The band edge of a layered potential

(a) A particle on the line has H = −d²/dx² + V (ħ²/2m = 1). V is periodic, and each period has layers of widths w = (1/2, 1, 1/4) and heights h = (0, 10, 8). Enclose the bottom E₀ of the spectrum.
(b) As in (a), with h = (0, 16, 8).

Bounds are rounded outwards (lower ones down, upper ones up), the free gap is rounded down, and the rank-one test's sum is rounded up. Percentages come from the rounded numbers as printed.

(a) The bottom belongs to a periodic function, and H ≥ V + W′ − W² for any W. The mean of V is μ = (10 + 2)/(7/4) = 48/7, an upper bound. With W′ = μ − V, W passes the interfaces at 0, 24/7, 2/7, 0 plus a constant, so centring it gives E₀ ≥ 48/7 − (12/7)² = 192/49 > 3.91.

On one period −d²/dx² ≥ Δ(1 − |1⟩⟨1|), with Δ ≤ 4π²/(Σw)², the free gap, and |1⟩ the normalized constant. By Cauchy–Schwarz, H ≥ E if E < Δ and Σw/(h + Δ − E) ≤ Σw/Δ. Here 64π²/49 > 25/2 = Δ, and E = 39/8 passes the rank-one test: 4/61 + 8/141 + 2/125 ≤ 0.1384 ≤ 7/50. So E₀ ≥ 39/8 > 4.87.

For an upper bound let g be periodic with mean zero and g″ = V − μ, so that ∫Vg = −∫g′². At depth t in each layer, the first-order correction is
  g = 15/56 + 11t/7 − 24t²/7: ∫g′² = 1/2, ∫g² = 6827/94080
  g = 11/56 − 13t/7 + 11t²/7: ∫g′² = 19/21, ∫g² = 3007/47040
  g = −5/56 + 9t/7 + 4t²/7: ∫g′² = 43/84, ∫g² = 827/188160
In all ∫g′² = 23/12, ∫g² = 541/3840 and ∫(V − μ)g² = −7/24. So 1 + g gives E₀ ≤ 48/7 + (−23/12 − 7/24)/(7/4 + 541/3840) = 5456/959 < 5.69.

So 4.87 ≤ E₀ ≤ 5.69, a gap of 69% of the depth below V's mean (1.18). Numerically (uncertified) E₀ ≈ 5.675. On the same scale the lower bounds 3.91 and 4.87 miss it by 150% and 68%, and the upper bounds 6.86 and 5.69 by 100% and 1.3%.

(b) The mean of V is μ = (16 + 2)/(7/4) = 72/7, an upper bound. With W′ = μ − V, W passes the interfaces at 0, 36/7, −4/7, 0 plus a constant, so centring it gives E₀ ≥ 72/7 − (20/7)² = 104/49 > 2.12.

Here 64π²/49 > 25/2 = Δ, and E = 6 passes the rank-one test: 1/13 + 2/45 + 1/58 ≤ 0.1387 ≤ 7/50. So E₀ ≥ 6.

At depth t in each layer, the first-order correction is
  g = 15/28 + 2t − 36t²/7: ∫g′² = 62/49, ∫g² = 4523/23520
  g = 1/4 − 22t/7 + 20t²/7: ∫g′² = 412/147, ∫g² = 443/2352
  g = −1/28 + 18t/7 − 8t²/7: ∫g′² = 193/147, ∫g² = 23/960
In all ∫g′² = 113/21, ∫g² = 2719/6720 and ∫(V − μ)g² = −703/735. So 1 + g gives E₀ ≤ 72/7 + (−113/21 − 703/735)/(7/4 + 2719/6720) < 7.35.

So 6.00 ≤ E₀ ≤ 7.35, a gap of 45% of the depth below V's mean (3.01). Numerically (uncertified) E₀ ≈ 7.279. On the same scale the lower bounds 2.12 and 6.00 miss it by 171% and 42%, and the upper bounds 10.29 and 7.35 by 100% and 2.4%.